Replacing the long-range repulsion in a C₁₂H₁₂ non-Kekulé diradical with one square by a short-range lower bound

The molecule is C₁₂H₁₂, with the SMILES [CH2]C=CC=C(C([CH2])=C)C1=CC=C1. Its 12 carbons, numbered in that order, have one π orbital each, and the 12 bonds are 1–2–…–7, 9–10–11–12, 5–9, 6–8 and 9–12. The Hamiltonian is H = −t Σ hᵢⱼ + U Σ nᵢ↑nᵢ↓ + Σ Vᵢⱼ(nᵢ − 1)(nⱼ − 1), where hᵢⱼ = Σσ (c†ᵢσ cⱼσ + h.c.) hops along a bond. Here t = 2.4 eV and U = 11.13 eV. The geometry is idealized as flat, with bonds of 1.4 Å, regular rings, radial bonds from the rings and 120° angles in the chains; 1–2–3–4, 2–3–4–5, 3–4–5–6, 4–5–6–8 and 4–5–9–10 are trans. The last sum has each pair of atoms once. At r Å apart, Vᵢⱼ is the Mataga–Nishimoto form U/(1 + Ur/14.4) rounded to 0.01 eV, which at the shortest distances gives 5.35 eV at 1.40 Å, 4.40 eV at 1.98 Å and 3.87 eV at 2.425 Å.

E₀ is the lowest energy of this finite Pariser–Parr–Pople model with 12 π electrons. How much of the repulsion can a short-range model keep, while staying below it as an operator?

Bounds are rounded outwards (lower ones down, upper ones up), and the uniform repulsion W is rounded down. Errors come from the printed numbers.

Up to one-body terms the repulsion is ½Σᵢⱼ Vᵢⱼnᵢnⱼ, with Vᵢᵢ = U. Some of its rows are:
atom 1: 11.13, 5.35, 3.87, 2.88, 2.34, 1.95, 1.87, 1.68, 2.27, 1.89, 2.00, 2.47
atom 2: 5.35, 11.13, 5.35, 3.87, 2.88, 2.34, 2.27, 1.95, 2.62, 2.10, 2.13, 2.69
atom 3: 3.87, 5.35, 11.13, 5.35, 3.87, 2.88, 2.62, 2.34, 3.52, 2.64, 2.64, 3.53
atom 4: 2.88, 3.87, 5.35, 11.13, 5.35, 3.87, 3.52, 2.88, 3.87, 2.83, 2.59, 3.28
atom 5: 2.34, 2.88, 3.87, 5.35, 11.13, 5.35, 3.87, 3.87, 5.35, 3.71, 3.08, 3.71
atom 6: 1.95, 2.34, 2.88, 3.87, 5.35, 11.13, 5.35, 5.35, 3.87, 3.28, 2.59, 2.83

Put xᵢ = nᵢ − 1, so that Σxᵢ = 0; all eigenvalues below are on such neutral vectors. If V − W is positive semidefinite on them, dropping ½x·(V − W)x can only lower the energy. This is Onsager's argument, and it leaves the repulsion W and a one-body potential. The simpler model's ground state, tried in the full H, also gives an upper bound. A uniform on-site W can be as large as V's least eigenvalue, 4.521 eV, whose charge pattern is (0.01, 0.03, −0.12, 0.29, −0.57, 0.38, −0.13, −0.10, 0.50, −0.24, 0.18, −0.24). With W = 4.52 eV, the dropped term's mean in H's numerical ground state is spread over V's eigenvectors as follows.

eigenvalue v | ⟨x²⟩ along it | ½(v − 4.52)⟨x²⟩
4.521 | 0.5130 | 0.0003
4.842 | 0.4191 | 0.067
5.049 | 0.4807 | 0.127
5.498 | 0.4212 | 0.206
5.982 | 0.3656 | 0.267
6.475 | 0.2460 | 0.240
6.903 | 0.2356 | 0.281
7.352 | 0.2064 | 0.292
9.495 | 0.1313 | 0.327
13.817 | 0.0585 | 0.272
15.377 | 0.0392 | 0.213

A small semidefinite program then chooses, for each of three ranges, a W that is positive semidefinite on neutral vectors and makes that mean nearly least, and V − W ⪰ 0 is checked exactly after rounding. The longest-ranged W is not shown. The table has each entry where some W isn't 0.

atom or pair | V | W on-site | W up to one bond
1 | 11.13 | 6.72 | 8.32
2 | 11.13 | 4.19 | 6.87
3 | 11.13 | 5.32 | 5.37
4 | 11.13 | 4.51 | 6.25
5 | 11.13 | 4.45 | 6.09
6 | 11.13 | 3.85 | 5.92
7 | 11.13 | 6.60 | 6.37
8 | 11.13 | 6.79 | 6.78
9 | 11.13 | 4.05 | 5.60
10 | 11.13 | 4.80 | 5.92
11 | 11.13 | 5.01 | 6.83
12 | 11.13 | 4.88 | 6.53
1–2 | 5.35 | 0 | 2.03
2–3 | 5.35 | 0 | 0.53
3–4 | 5.35 | 0 | 0.65
4–5 | 5.35 | 0 | 0.97
5–6 | 5.35 | 0 | 0.72
5–9 | 5.35 | 0 | 0.70
6–7 | 5.35 | 0 | 0.63
6–8 | 5.35 | 0 | 0.92
9–10 | 5.35 | 0 | 0.39
9–12 | 5.35 | 0 | 0.66
10–11 | 5.35 | 0 | 0.82
11–12 | 5.35 | 0 | 1.11

Each interacting model's energy is certified by Barta's inequality in Lieb's cone of spin-reflection-positive states, in about 10 s. The best determinant found, with Sᶻ = 1, gives −18.345 eV, which is 1.847 eV above the last row's upper bound. Errors are measured from that bound, as shares of this correlation energy.

W | largest eigenvalue of V − W | dropped term's mean in H's state | Σ⟨nᵢ↑nᵢ↓⟩ in the simpler model | E₀ ≥ | E₀ ≤ | lower bound's error
none (Hartree) | 15.38 | 9.336 | degenerate | −33.265 | – | 708%
uniform on-site | 10.86 | 2.292 | 1.87 | −22.823 | −19.782 | 142%
on-site | 10.29 | 1.660 | 1.77 | −22.077 | −19.918 | 102%
up to one bond | 7.18 | 0.732 | 1.66 | −20.980 | −20.128 | 43%
up to two bonds | 3.90 | 0.428 | 1.61 | −20.637 | −20.175 | 24%
all of V | 0.00 | 0.000 | 1.56 | −20.193 | −20.192 | –

Cutting V off in the fluctuations x, while keeping the one-body potential, isn't safe. Taking U alone or U and the bonds' Vᵢⱼ as W leaves least eigenvalues of −6.61 and −7.78 eV in V − W, and gives energies of about −14.038 and −20.056 eV, both above E₀.